A donor with 15 nuclei, in a field

An electron spin 1/2 has H = 10 Sᶻ + Σ A S·I (model values, MHz) with 1 × ³¹P (I = 1/2, A = 10), 2 × ²⁹Si (I = 1/2, A = 6) and 12 × ²⁹Si (I = 1/2, A = 2). Bound the lowest energy E at M = Sᶻ + Σ Iᶻ = −5, 0 and 2.

Bounds are rounded outwards (lower ones down, upper ones up), and the pieces' minima and the coefficients in Hψ/ψ are rounded down. Gains and percentages come from the printed bounds.

A star of bonds has no sign problem, so by Perron–Frobenius each group's total spin K is maximal in the lowest state, K = (1/2, 1, 6). Give each a piece A S·K + βSᶻ − μm, with m = Sᶻ + Kᶻ. These sum to H − μM if Σβ = 10 + 2μ, and then E ≥ μM + the sum of their minima. Their lower Breit–Rabi levels are −A/4 − μm − ½√(A²(K+½)² + 2Aβm + β²), or AK/2 ± β/2 − μm in the stretched states m = ±(K+½). With μ = 0, β = (7, 3, 0) gives E ≥ −8.604 − 6.697 − 7.000 = −22.301 at every M.

Barta's bound is E ≥ min Hψ/ψ for any ψ > 0, with the off-diagonal elements made negative. View a group as 2K qubits with n up, and take ψ = Π zⁿ. To the diagonal energy, flip-flops add −Σ|A|z(2K − n)/2 with the electron up, and −Σ|A|n/(2z) with it down.

M = −5. The basis state Sᶻ = −1/2, Kᶻ = (1/2, 1, −6) gives E ≤ −(10 + 10×1/2 + 6×1 − 2×6)/2 = −4.5. With μ = −0.8 the minima are:
  A = 10, β = −1.6, at m = 0: −2.5 − ½√(10² + 1.6²) ≥ −7.564
  A = 6, β = 2, at m = −1/2: −1.5 − 0.4 − ½√(9² − 12 + 2²) ≥ −6.173
  A = 2, β = 8, at m = −9/2: −0.5 − 3.6 − ½√(13² − 144 + 8²) ≥ −8.817
So E ≥ −7.564 − 6.173 − 8.817 + 4 = −18.554. With z = (0.971, 0.879, 0.185), Hψ/ψ is at least:
  electron up, Σn = 2: −18.849 + 9.855n₁ + 5.637n₂ + 1.185n₃, least at (0, 0, 2): −16.479
  electron down, Σn = 3: 6.5 − 10.15n₁ − 6.413n₂ − 6.406n₃, least at (1, 2, 0): −16.476
So E ≥ −16.479 by Barta. Diagonalizing 11 states certifies [−12.2208, −12.2207], with ⟨Kᶻ⟩ ≈ (−0.11, −0.37, −4.57).

M = 0. The basis state Sᶻ = −1/2, Kᶻ = (1/2, 1, −1) gives E ≤ −(10 + 10×1/2 + 6×1 − 2×1)/2 = −9.5. With μ = −0.4 the minima are:
  A = 10, β = 3, at m = 0: −2.5 − ½√(10² + 3²) ≥ −7.721
  A = 6, β = 1.2, at m = −1/2: −1.5 − 0.2 − ½√(9² − 7.2 + 1.2²) ≥ −6.038
  A = 2, β = 5, at m = −3/2: −0.5 − 0.6 − ½√(13² − 30 + 5²) ≥ −7.504
So E ≥ −7.721 − 6.038 − 7.504 = −21.263. With z = (1.36, 1.36, 1.36), Hψ/ψ is at least:
  electron up, Σn = 7: −37.78 + 11.8n₁ + 7.08n₂ + 2.36n₃, least at (0, 0, 7): −21.26
  electron down, Σn = 8: 6.5 − 8.677n₁ − 5.206n₂ − 1.736n₃, least at (1, 2, 5): −21.269
So E ≥ −21.269 by Barta. Diagonalizing 12 states certifies [−15.2011, −15.2010], with ⟨Kᶻ⟩ ≈ (0.22, 0.40, −0.39).

M = 2. The basis state Sᶻ = −1/2, Kᶻ = (1/2, 1, 1) gives E ≤ −(10 + 10×1/2 + 6×1 + 2×1)/2 = −11.5. With μ = −0.3 the minima are:
  A = 10, β = 4, at m = 0: −2.5 − ½√(10² + 4²) ≥ −7.886
  A = 6, β = 1, at m = 1/2: −1.5 + 0.15 − ½√(9² + 6 + 1²) ≥ −6.041
  A = 2, β = 4.4, at m = 3/2: −0.5 + 0.45 − ½√(13² + 26.4 + 4.4²) ≥ −7.378
So E ≥ −7.886 − 6.041 − 7.378 − 0.6 = −21.905. With z = (1.5, 1.5, 2.4), Hψ/ψ is at least:
  electron up, Σn = 9: −51.8 + 12.5n₁ + 7.5n₂ + 3.4n₃, least at (0, 0, 9): −21.2
  electron down, Σn = 10: 6.5 − 8.334n₁ − 5n₂ − 1.417n₃, least at (1, 2, 7): −21.753
So E ≥ −21.753 by Barta. Diagonalizing 12 states certifies [−16.1651, −16.1650], with ⟨Kᶻ⟩ ≈ (0.30, 0.59, 1.40).

Each bound's distance from the upper end of E's enclosure, relative to that end's gain below the basis state. The last two bounds optimize a log ψ that is quadratic in the n's:
M | gain | pieces | Barta | quadratic, lower | quadratic, upper
−5 | 7.7207 | 82% | 55% | −12.254 (0.43%) | −12.2205 (<0.01%)
0 | 5.701 | 106% | 106% | −15.46 (4.5%) | −15.1943 (0.12%)
2 | 4.665 | 123% | 120% | −16.53 (7.8%) | −16.1567 (0.18%)